Enclosing the natural occupation numbers of all-trans-dodecahexaene

All-trans-dodecahexaene, C₁₂H₁₄, has the SMILES C=C/C=C/C=C/C=C/C=C/C=C, whose order numbers its heavy atoms. It is held planar, with these (y, z) in Å and their images under (y, z) → (−y, −z): C1 (−0.25, 6.78), C2 (0.38, 5.59), C3 (−0.29, 4.31), C4 (0.35, 3.11), C5 (−0.31, 1.84), C6 (0.33, 0.64), H on C1 (−1.34, 6.85), H on C1 (0.29, 7.72). The other hydrogens lie on the outer bisectors, with C–H = 1.09 Å. Ĥ is the Coulomb Hamiltonian of 8 of its 12 valence π electrons (78 electrons in all are frozen) in 8 orbitals: π₃² π₄² π₅² π₆² of Hartree–Fock (RHF) in 6-31G, and the lowest 4 of the 6 virtual π combinations closest to the STO-3G space. Its rounded integrals define a finite-basis problem, not the continuum one. Energies are in mEh, with totals counted from E(RHF) = −462.303 Eh. The Fock levels are π₃ −424 (15% each on C11 and C2), π₄ −375 (14% each on C1 and C12), π₅ −311 (15% each on C1 and C12), π₆ −245 (13% each on C5 and C8), π₇ 116 (13% each on C5 and C8), π₈ 197 (14% each on C4 and C9), π₉ 280 and π₁₀ 349 (15% each on C11 and C2). Percentages are uncertified weights of orbitals on atoms and, below, of vectors in excitations i → a of the RHF determinant (only the largest are listed).

ψ is the lowest of 900 ¹Ag states (in C₂h), and n₁ ≥ … ≥ n₈ are the eigenvalues of its spin-summed one-electron density matrix. Given sharp floors L under its energy and β under the next level, bound them from the energies E and occupations of trial states φ: configuration interaction truncated by excitation rank. Bounds are rounded outwards. Widths are taken from the printed bounds; other table entries, intermediate steps and diagnostics use unrounded values.

As an exception, sums of occupations come from their rounded bounds. The margin (±) from Weyl's inequality is rounded up.

The second ¹Ag level (28% π₆² → π₇²), rounded down, is β = 174. A verified Cholesky factorization of Ĥ − β plus a rank-one term proves that only ψ lies below it (this step needs the whole matrix, and is not timed below). A converged Temple bound gives L ≈ −69.290. By Eckart, the angle between φ and ψ has sin²θ ≤ (E − L)/(β − L). Half of any orbital's occupation is a probability, sin²α, and no measurement separates two states by more than their angle, so α moves by at most θ. By min–max this holds for each n_k.

CISD lies 5.0538 above L, so θ ≤ arcsin √(5.0538/243.290) ≈ 0.1447. Its n₅ = 0.0798 has α = 0.2012, so ψ's lies between 2 sin²(0.2012 − θ) and 2 sin²(0.2012 + θ), in [0.006, 0.230]. Its n₄ = 1.9230 has α = 1.3733, so ψ's lies between 2 sin²(1.3733 − θ) and 2 sin²(1.3733 + θ), in [1.774, 1.995]. Weyl's inequality with the trace distance gives only n₅ = 0.0798 ± 0.289, which does not even prove it positive. The last column divides by the uncertified true n₅ = 0.102.
φ | dimension | ms to find φ | E − L | θ ≤ | true θ (uncertified) | n₄ of φ | of ψ | n₅ of φ | of ψ | width/n₅
RHF | 1 | <0.1 | 69.3 | 0.563 | 0.35 | 2 | [1.430, 2] | 0 | [0, 0.570] | 5.6
CISD | 81 | 0.5 | 5.05 | 0.145 | 0.075 | 1.9230 | [1.774, 1.995] | 0.0798 | [0.006, 0.230] | 2.2
CISDT | 289 | 4 | 4.81 | 0.142 | 0.072 | 1.9214 | [1.776, 1.994] | 0.0816 | [0.007, 0.229] | 2.2
CISDTQ | 611 | 20 | 0.122 | 0.0224 | 0.0084 | 1.9020 | [1.881, 1.921] | 0.1014 | [0.082, 0.122] | 0.39
CISDTQ5 | 819 | 50 | 0.110 | 0.0213 | 0.0078 | 1.9019 | [1.882, 1.920] | 0.1015 | [0.083, 0.121] | 0.37
CISDTQ56 | 891 | 64 | 0.000618 | 0.00160 | 0.00048 | 1.9012 | [1.8998, 1.9026] | 0.1022 | [0.1008, 0.1037] | 0.028

With CISDTQ56's θ ≤ 0.00160:
occupation | φ's natural orbital | in φ | α | in ψ
n₁ | 99% π₃ | 1.9709 | 1.4498 | [1.9701, 1.9717]
n₂ | 100% π₄ | 1.9541 | 1.4187 | [1.9531, 1.9551]
n₃ | 98% π₅ | 1.9309 | 1.3838 | [1.9297, 1.9321]
n₄ | 100% π₆ | 1.9012 | 1.3467 | [1.8998, 1.9026]
n₅ | 99% π₇ | 0.1022 | 0.2280 | [0.1008, 0.1037]
n₆ | 98% π₈ | 0.0693 | 0.1873 | [0.0681, 0.0706]
n₇ | 99% π₉ | 0.0440 | 0.1488 | [0.0430, 0.0449]
n₈ | 98% π₁₀ | 0.0274 | 0.1174 | [0.0266, 0.0282]

The weak occupations, from n₅ on, add up to [0.2385, 0.2474], while 8 less the others gives [0.2385, 0.2473]. Between 0.02 and 1.98, a common rule for choosing active orbitals, lie n₁ to n₈, and provably no others. Lowering L by 0.1 would widen n₅ to [0.085, 0.121], by 1 to [0.053, 0.166] and by 10 to [0.001, 0.345].